Order of two Bloch levels at Z in a tetragonal lattice with space group P4̄2₁m

A particle in the infinite continuum has H = −∇² + V, with

V = C₁ − C₂ + 0.8 C₃ − 0.4 C₄
C₁ = cos z
C₂ = cos x cos y
C₃ = cos x sin z − cos y sin z
C₄ = sin 2x sin y − sin x sin 2y

The coordinates are the phases bᵢ·r of the cell's reciprocal basis, so ∇² = ∂x² + ∂y² + 1.5∂z², with energies in units of ħ²b₁²/2m. Reciprocal vectors G = (h, j, l) have integer entries, and |G|² = h² + j² + 1.5l².

At Bloch vector k = (0, 0, 1/2), sector A is even under (x, y, z) → (−y + π, −x + π, z) and (−x + π, y + π, −z). Sector B is even under (−y + π, −x + π, z), and odd under (−x + π, y + π, −z). Bound their lowest levels, E_A and E_B, and Δ = E_B − E_A.

Bounds are rounded outwards (lower ones down, upper ones up), and each term in a sum's upper bound is rounded up. Percentages and bounds on Δ come from the printed numbers.

Term by term V ≥ −(1×1 + 1×1 + 0.8×2 + 0.4×2) = −4.4, and subdividing the cell proves V ≥ v = −2.01.

Sector A has symmetrized waves of kinetic energy 0.375, 1.375, 2.375, …, of which six are needed.

function | kinetic energy t | mean square
f₁ = cos(z/2) | 0.375 | 1/2
f₂ = cos x sin(z/2) − cos y sin(z/2) | 1.375 | 1/2
f₃ = cos x cos y cos(z/2) | 2.375 | 1/8
f₄ = cos(3z/2) | 3.375 | 1/2
f₅ = cos x sin(3z/2) − cos y sin(3z/2) | 4.375 | 1/2
f₆ = sin 2x sin y cos(z/2) − sin x sin 2y cos(z/2) | 5.375 | 1/4

C₁f₁ = (1/2) f₁ + (1/2) f₄
C₂f₁ = f₃
C₃f₁ = (1/2) f₂ + (1/2) f₅
C₄f₁ = f₆
Vf₁ = 0.5 f₁ + 0.4 f₂ − f₃ + 0.5 f₄ + 0.4 f₅ − 0.4 f₆

So f₁ has energy θ = 0.375 + 0.5 = 0.875, and squared couplings (after normalization) w₂ = 0.4² = 0.16, w₃ = 1²/4 = 0.25, w₄ = 0.5² = 0.25, w₅ = 0.4² = 0.16 and w₆ = 0.4²/2 = 0.08. W = V − v is nonnegative with mean 2.51 in f₁, so Cauchy–Schwarz gives W ≥ |Wf₁⟩⟨Wf₁|/⟨f₁, Wf₁⟩ (Aronszajn). This rank-one term lifts the lowest level of −∇² + v from −1.635 to at least E, for any E between that and the next level, −0.635, at which Σ w/(t + v − E) ≤ 2.51²/(E + 1.635) − 2.51. At E = −0.68 the left side is 0.16/0.045 + 0.25/1.045 + 0.25/2.045 + 0.16/3.045 + 0.08/4.045 ≤ 3.556 + 0.240 + 0.123 + 0.053 + 0.020 = 3.992 and the right is at least 4.086, so E_A ≥ −0.68. V averages 0 in f₂, so f₁ + u f₂ has energy (0.875 + 0.8 u + 1.375 u²)/(1 + u²), and u = −0.55 gives E_A ≤ 0.66.

Sector B starts at t = 0.375, 1.375, 2.375, …, of which six are needed.

function | t | mean square
g₁ = sin(z/2) | 0.375 | 1/2
g₂ = cos x cos(z/2) − cos y cos(z/2) | 1.375 | 1/2
g₃ = cos x cos y sin(z/2) | 2.375 | 1/8
g₄ = sin(3z/2) | 3.375 | 1/2
g₅ = cos x cos(3z/2) − cos y cos(3z/2) | 4.375 | 1/2
g₆ = sin 2x sin y sin(z/2) − sin x sin 2y sin(z/2) | 5.375 | 1/4

C₁g₁ = −(1/2) g₁ + (1/2) g₄
C₂g₁ = g₃
C₃g₁ = (1/2) g₂ − (1/2) g₅
C₄g₁ = g₆
Vg₁ = −0.5 g₁ + 0.4 g₂ − g₃ + 0.5 g₄ − 0.4 g₅ − 0.4 g₆

Here θ = 0.375 − 0.5 = −0.125, and w₂ = 0.4² = 0.16, w₃ = 1²/4 = 0.25, w₄ = 0.5² = 0.25, w₅ = 0.4² = 0.16 and w₆ = 0.4²/2 = 0.08. Now W has mean 1.51, and E = −0.82 lies between −1.635 and −0.635. The sum is 0.16/0.185 + 0.25/1.185 + 0.25/2.185 + 0.16/3.185 + 0.08/4.185 ≤ 0.865 + 0.211 + 0.115 + 0.051 + 0.020 = 1.262, against 1.51²/0.815 − 1.51 ≥ 1.287, so E_B ≥ −0.82. V averages 1 in g₂, so g₁ + u g₂ has energy (−0.125 + 0.8 u + 2.375 u²)/(1 + u²), and u = −0.16 gives E_B ≤ −0.18.

So far −1.48 ≤ Δ ≤ 0.5, which leaves the order open. Now let P project on a sector's n functions of least kinetic energy, listed above or not. Ritz's upper bound ignores the rest. Schur's lower bound keeps the couplings to them, but lowers V to −2.01 among them. Aronszajn's lowers W = V + 2.01 ≥ 0 to WP(PWP)⁻¹PW, and also bounds the second level, which Temple's inequality needs.

sector | n | Ritz (upper) | Schur | Aronszajn | Temple | (upper − best lower)/splitting | time
A | 1 | 0.88 | −0.77 | −0.68 | no bound | 187% | 4 ms
A | 4 | 0.62 | 0.21 | 0.28 | −0.63 | 41% | 5 ms
A | 11 | 0.4589 | 0.4505 | 0.4509 | 0.3867 | 0.96% | 6 ms
A | 25 | 0.45266 | 0.45252 | 0.45252 | 0.45044 | 0.017% | 6 ms
A | 56 | 0.45254383 | 0.45254310 | 0.45254311 | 0.45252191 | 8.6×10⁻⁵% | 10 ms
B | 1 | −0.12 | −0.97 | −0.82 | no bound | 84% | 5 ms
B | 4 | −0.27 | −0.47 | −0.45 | −0.58 | 22% | 4 ms
B | 11 | −0.3790 | −0.3822 | −0.3820 | −0.3920 | 0.36% | 5 ms
B | 25 | −0.38125 | −0.38143 | −0.38142 | −0.38240 | 0.020% | 6 ms
B | 56 | −0.38139925 | −0.38139994 | −0.38139993 | −0.38140750 | 8.2×10⁻⁵% | 11 ms

Hence −0.83394376 ≤ Δ ≤ −0.83394236, and B is lower. Among all the levels at this k (uncertified), E_A is band 3 and E_B is band 1.

First-order perturbation theory gives Δ = −1. Second order gives 0.875 − 0.16/1 − 0.25/2 − 0.25/3 − 0.16/4 − 0.08/5 ≈ 0.4506667 for A, which is provably too low, by about 0.23% of |Δ|. For B it gives −0.125 − 0.16/1 − 0.25/2 − 0.25/3 − 0.16/4 − 0.08/5 ≈ −0.5493333, which is provably too low, by about 20% of |Δ|.

Against E_A ≈ 0.45254, at n = 11 the Ritz value, 0.45883, is 0.00629 too high and the Schur bound, 0.45056, is 0.00198 too low. The omitted part of the state has mean kinetic energy 8.8 and mean potential −0.1 (uncertified), where the bound assumes −2.01. Giving every omitted function the least of their kinetic energies, 7.375, makes the Schur bound 0.44794, which multiplies its error by 2.3. Using the floor −4.4 instead makes the Schur bound 0.44498, which multiplies its error by 3.8.